Proving Temple's hypothesis for ¹A₁g and ³Eu in two electrons on four charges 1/3 (square, R = 5 bohr)

Two electrons move in the continuum around fixed point charges: X(1), X(2), X(3) and X(4) go round a square of side R, where R = 5. In atomic units Ĥ = h₁ + h₂ + 1/r₁₂, with h = −∇²/2 − (1/3)/r_X(1) − (1/3)/r_X(2) − (1/3)/r_X(3) − (1/3)/r_X(4). Energies omit the Coulomb energy among the centres, 4·(1/9)/5 + 2·(1/9)/7.071 ≈ 0.120. The point group is D4h, with X(1) at (3.54, 0, 0), X(2) at (0, 3.54, 0), X(3) at (−3.54, 0, 0) and X(4) at (0, −3.54, 0). In each of the sectors ¹A₁g (totally symmetric) and ³Eu (transforming like x), the levels are E₀ ≤ E₁ ≤ …, with each multiplet counted once. How much repulsion must a bound on E₁ keep for Temple's inequality to bound E₀?

Bounds are rounded outwards (lower ones and ρ down, upper ones up). Gaps and widths come from the printed numbers, and the gaps are rounded up.

For a normalized ψ of K symmetrized correlated Gaussians, λ = ⟨Ĥ⟩ is an upper bound and r = (Ĥ − λ)ψ is the residual. If λ < ρ ≤ E₁, then (Ĥ − E₀)(Ĥ − ρ) ≥ 0, which gives Temple's E₀ ≥ λ − ‖r‖²/(ρ − λ). Even with half its kinetic energy, h is certified to stay above −0.34. So with T the electrons' kinetic energy and any s > 0, Ĥ + c ≥ (T + s)/2 for c = 0.68 + s/2. Dividing the product by Ĥ + c discounts the residual's short wavelengths, and gives the weighted bound E₀ ≥ λ − μ(ρ + c)/(ρ − λ) for a certified μ ≥ 2⟨r|(T + s)⁻¹|r⟩. Both norms are rounded up far enough to cover the rounding of λ.

The states of h below −0.043 are counted by the eigenvalues above 1 of its Birman–Schwinger kernel. Expanding that in 1540 Sturmians, with a bound on the rest, shows that eigenvalue number 30 is at most 0.953, so there are only 29: 5×a₁g + 5×eu + 4×a₂u + 2×b₁g + 2×b₂g + 2×eg + b₂u + b₁u. Gaussian orbitals |i⟩ approximate those, and 2×a₁g + b₁g + 2×eu + b₂g + eg more allow for correlation. Bounds on their residuals prove h ≥ Σ eᵢ|i⟩⟨i| − 0.043(1 − P), where P projects on all 39. These are the main ones used below, with their radius about the centre of charge and their e:

orbital | √⟨r²⟩ | e
1a₁g | 4.02 | −0.2711
1eu | 5.25 | −0.1927
1b₁g | 6.88 | −0.1220
2a₁g | 9.1 | −0.1154
3a₁g | 9.3 | −0.0902
2eu | 12 | −0.0869
4a₁g | 17 | −0.0630
3eu | 13 | −0.0587
4eu | 15 | −0.0547
5a₁g | 18 | −0.0524
5eu | 21 | −0.0502

Without repulsion a configuration has its bare energy, the sum of its e. A state with an electron outside P is only known to lie above −0.2711 − 0.043 = −0.3141, a ceiling on every bound from these orbitals. Bazley's projection restores part of the repulsion: by Cauchy–Schwarz, 1/r₁₂ is at least the operator that is (Q r₁₂ Q)⁻¹ on a set Q of configurations and 0 elsewhere, so that replacement lowers every level. A bound is set either by an eigenvalue of the matrix inside Q or by something left outside. Q starts from the lowest two configurations. Each later step adds the lowest one outside if that holds the bound down, and otherwise the one that gains most at that step. The first few give a certificate: with their bare energies D on a diagonal and a rounded matrix M ≥ Q r₁₂ Q, completing squares in D + M⁻¹ − x leaves as many negative ones as there are eigenvalues below x. That is done with the exact M⁻¹ and shown rounded, without terms under 0.0005, and rounding M and x can leave it a little below the table's row for the same configurations. The conclusions use each table's last row, and not these short certificates. Each table also shows how far below λ the two bounds on E₀ fall with that ρ, rounded up.

¹A₁g has 7·8/2 (a₁g⊗a₁g) + 7·8/2 (eu⊗eu) + 4·5/2 (a₂u⊗a₂u) + 3·4/2 (b₁g⊗b₁g) + 3·4/2 (b₂g⊗b₂g) + 3·4/2 (eg⊗eg) + 1·2/2 (b₂u⊗b₂u) + 1·2/2 (b₁u⊗b₁u) = 86 configurations. With K = 128 (85 s), λ = −0.35378894, ‖r‖² = 0.000133, s = 0.2, c = 0.78 and μ = 1.49×10⁻⁷.

added to Q | its bare energy | ρ set by | ρ | ρ − λ | Temple gap | weighted gap
nothing |  | 1a₁g 2a₁g | −0.387 | −0.03321106 | no bound | no bound
(1a₁g)² | −0.2711 − 0.2711 = −0.5422 | (1eu)² | −0.386 | −0.03221106 | no bound | no bound
1a₁g 2a₁g | −0.2711 − 0.1154 = −0.3865 | 1a₁g 3a₁g | −0.362 | −0.00821106 | no bound | no bound
(1eu)² | −0.1927 − 0.1927 = −0.3854 | Q's matrix | −0.357 | −0.00321106 | no bound | no bound
1a₁g 3a₁g | −0.2711 − 0.0902 = −0.3613 | 1a₁g 4a₁g | −0.335 | 0.01878894 | 0.00708 | 0.00000353
1a₁g 4a₁g | −0.2711 − 0.0630 = −0.3341 | 1a₁g 5a₁g | −0.324 | 0.02978894 | 0.00447 | 0.00000229
1a₁g 5a₁g | −0.2711 − 0.0524 = −0.3235 | ceiling | −0.315 | 0.03878894 | 0.00343 | 0.00000179

In this order it takes four configurations to lift ρ above λ. For the first four, with x = −0.266:

rows of M | rows of M⁻¹, to four decimals | diagonal of D + M⁻¹ − x
5.23  −1.33  −1.43  0.06 | 0.2089  0.0257  0.0410  0.0005 | −0.0673
−1.33  9.14  1.05  0.35 | 0.0257  0.1149  −0.0131  −0.0053 | −0.0056
−1.43  1.05  6.64  −0.64 | 0.0410  −0.0131  0.1626  0.0112 | 0.0432
0.06  0.35  −0.64  9.48 | 0.0005  −0.0053  0.0112  0.1064 | 0.0111

The quadratic form is about −0.0673(v₁ − 0.382v₂ − 0.609v₃ − 0.007v₄)² + 0.0682(v₃ + 0.037v₂ + 0.169v₄)² + 0.0092(v₄ − 0.601v₂)² + 0.0007v₂². Outside Q nothing is below 1a₁g 4a₁g at −0.3341, so E₁ ≥ −0.3341.

³Eu has 7·7 (a₁g⊗eu) + 7·3 (eu⊗b₁g) + 7·3 (eu⊗b₂g) + 4·3 (a₂u⊗eg) + 3·1 (eg⊗b₂u) + 3·1 (eg⊗b₁u) = 109 configurations. With K = 128 (47 s), λ = −0.3216148, ‖r‖² = 0.000294, s = 0.2, c = 0.78 and μ = 1.19×10⁻⁶.

added to Q | its bare energy | ρ set by | ρ | ρ − λ | Temple gap | weighted gap
nothing |  | 1a₁g 2eu | −0.358 | −0.0363852 | no bound | no bound
1a₁g 1eu | −0.2711 − 0.1927 = −0.4638 | 1a₁g 3eu | −0.330 | −0.0083852 | no bound | no bound
1a₁g 2eu | −0.2711 − 0.0869 = −0.3580 | 1a₁g 4eu | −0.326 | −0.0043852 | no bound | no bound
1a₁g 3eu | −0.2711 − 0.0587 = −0.3298 | Q's matrix | −0.325 | −0.0033852 | no bound | no bound
1a₁g 4eu | −0.2711 − 0.0547 = −0.3258 | 1a₁g 5eu | −0.322 | −0.0003852 | no bound | no bound
1a₁g 5eu | −0.2711 − 0.0502 = −0.3213 | 1eu 1b₁g | −0.315 | 0.0066148 | 0.0445 | 0.0000837
1eu 1b₁g | −0.1927 − 0.1220 = −0.3147 | ceiling | −0.315 | 0.0066148 | 0.0445 | 0.0000837

In this order it takes five configurations to lift ρ above λ. For the first five, with x = −0.282:

rows of M | rows of M⁻¹, to four decimals | diagonal of D + M⁻¹ − x
7.12  −1.07  0.04  0.05  −0.43 | 0.1429  0.0144  −0.0002  −0.0005  0.0052 | −0.0389
−1.07  11.68  −0.27  0.02  −2.89 | 0.0144  0.0903  0.0016  −0.0001  0.0135 | 0.0143
0.04  −0.27  13.12  −0.05  0.23 | −0.0002  0.0016  0.0763  0.0003  −0.0007 | 0.0285
0.05  0.02  −0.05  14.42  −0.06 | −0.0005  −0.0001  0.0003  0.0694  0.0002 | 0.0256
−0.43  −2.89  0.23  −0.06  19.83 | 0.0052  0.0135  −0.0007  0.0002  0.0525 | 0.0132

The quadratic form is about −0.0389(v₁ − 0.370v₂ + 0.006v₃ + 0.013v₄ − 0.134v₅)² + 0.0285(v₃ + 0.052v₂ + 0.009v₄ − 0.024v₅)² + 0.0256(v₄ − 0.012v₂ + 0.005v₅)² + 0.0195(v₂ + 0.789v₅)² + 0.0017v₅². Outside Q nothing is below 1eu 1b₁g at −0.3147, so E₁ ≥ −0.3147.

Below, E₀ is enclosed by λ and the smallest gap. Separate Ritz calculations bound E₁ from above. The width of E₀'s enclosure is given relative to the ionization energy (the ion's ground energy, from a separate trial function, less this level's upper bound: −0.271 + 0.353 = 0.082 for ¹A₁g, −0.271 + 0.321 = 0.050 for ³Eu).

sector | leading configurations of E₀ → E₁ (uncertified) | E₀ | width | E₁ | E₁ − E₀
¹A₁g | (1a₁g)² (75%) → not identified | [−0.35379073, −0.35378894] | 0.0022% | [−0.315, −0.283] | [0.038, 0.071]
³Eu | 1a₁g 1eu (87%) → not identified | [−0.3216985, −0.3216148] | 0.17% | [−0.315, −0.279] | [0.006, 0.043]

The second Ritz value of ψ's Gaussians, −0.280 in ¹A₁g and −0.276 in ³Eu, is above E₁ and would be a false ρ. The lowest triplet is ³Eu, as the same methods give at least −0.3141 in every other sector.